Entropy of a five-state model with exclusions on the square lattice

Each site of the infinite square lattice is in one of the states a, b, c, d, e. Nearest neighbours may not form the pairs be, cc, ce, dd or de, in either order. All allowed configurations have weight 1. Bound κ = lim Z^(1/N), where Z sums these weights on a rectangle of N sites with free boundaries. The entropy per site is ln κ.

Bounds are rounded outwards (lower ones down, upper ones up), and the gaps between them come from the printed numbers.

Let λₙ and μₙ be the growth factors of Z per row on an open strip and on a cylinder, with rows of n sites. Building Z column by column instead uses a matrix S that is symmetric, because the weights are mirror symmetric. Rayleigh's principle for S, with half of a strip as trial vector, gives κ^(n−m) ≥ λₙ/λₘ for odd m < n, and tr Sⁿ gives κⁿ ≤ μₙ for even n (Calkin–Wilf).

Each growth factor is the top eigenvalue of a transfer matrix T. Rows equivalent under spatial symmetry or exchanging c with d form one class. Entry (i, j) sums the weights of all rows of class j that can follow one of class i. Rows that are forbidden, or that nothing can follow, are left out.

Strip of 1, on a, b, c, e: T = [1 1 2 1; 1 1 2 0; 1 1 1 0; 1 0 0 1] has the characteristic factor x⁴ − 4x³ + 4x + 1, so λ₁ ≈ 3.6855.
Strip of 2, on aa, ab, ac, ae, bb, bc, cd, ee: T = [1 2 4 2 1 4 2 1; 1 2 4 1 1 4 2 0; 1 2 3 1 1 3 1 0; 1 1 2 2 0 0 0 1; 1 2 4 0 1 4 2 0; 1 2 3 0 1 3 1 0; 1 2 2 0 1 2 1 0; 1 0 0 2 0 0 0 1] maps (39, 37, 30, 14, 36, 29, 24, 6) to (467, 447, 364, 170, 433, 350, 291, 73), so 467/39 ≤ λ₂ ≤ 73/6. Numerically, λ₂ ≈ 12.081. Closing it changes nothing, so μ₂ = λ₂.
Cylinder of 3, on aaa, aab, aac, aae, abb, abc, acd, aee, bbb, bbc, bcd, eee: T = [1 3 6 3 3 12 6 3 1 6 6 1; 1 3 6 2 3 12 6 1 1 6 6 0; 1 3 5 2 3 10 4 1 1 5 4 0; 1 2 4 3 1 4 2 3 0 0 0 1; 1 3 6 1 3 12 6 0 1 6 6 0; 1 3 5 1 3 10 4 0 1 5 4 0; 1 3 4 1 3 8 3 0 1 4 3 0; 1 1 2 3 0 0 0 3 0 0 0 1; 1 3 6 0 3 12 6 0 1 6 6 0; 1 3 5 0 3 10 4 0 1 5 4 0; 1 3 4 0 3 8 3 0 1 4 3 0; 1 0 0 3 0 0 0 3 0 0 0 1] maps (85, 83, 70, 31, 82, 69, 58, 12, 81, 68, 57, 6) to (3142, 3081, 2575, 1140, 3038, 2532, 2141, 443, 3007, 2501, 2110, 220), so 220/6 ≤ μ₃ ≤ 3007/81. Numerically, μ₃ ≈ 36.869.

Each eigenvalue lies between a Rayleigh quotient and the largest ratio (Tv)ᵢ/vᵢ of a positive vector (Collatz–Wielandt), and what follows uses those enclosures unrounded, or the exact values. The table takes the best m, and gives the least gap so far in ln κ over the entropy, Δ ≈ 1.21 per site. The time at n = 5 includes finding μ₅.
n | m | κ ≥ | κ ≤ | gap/Δ | time
2 | 1 | 3.2778 | 3.4758 | 4.8% | <0.01 s
3 | 1 | 3.3100 | – | 4.0% | <0.01 s
4 | 3 | 3.3429 | 3.3472 | 0.11% | 0.02 s
5 | 3 | 3.3433 | – | 0.096% | 0.09 s
6 | 5 | 3.34385 | 3.34403 | 0.0044% | 0.7 s
7 | 5 | 3.34385 | – | 0.0044% | 0.6 s
8 | 7 | 3.343867 | 3.343879 | 0.00030% | 20 s

Parity matters here: μ₃^(1/3) = 3.328 is below κ. The trial vector may also weight the states a, b, c, d, e along each side of the strip: (5, 5, 4, 4, 2) lifts √(λ₃/λ₁) from 3.31009 to 3.34317, and (5, 5, 4, 4, 2) lifts √(λ₅/λ₃) from 3.343378 to 3.343862.

Altogether 1.2071279 ≤ ln κ ≤ 1.2071316. With activities exp(∓0.005) for state a, μ₈ gives κ ≤ 3.338041 and κ ≤ 3.349746. By convexity, with κ ≥ 3.343867, its share ρ of the sites obeys 0.3487 ≤ ρ ≤ 0.3514.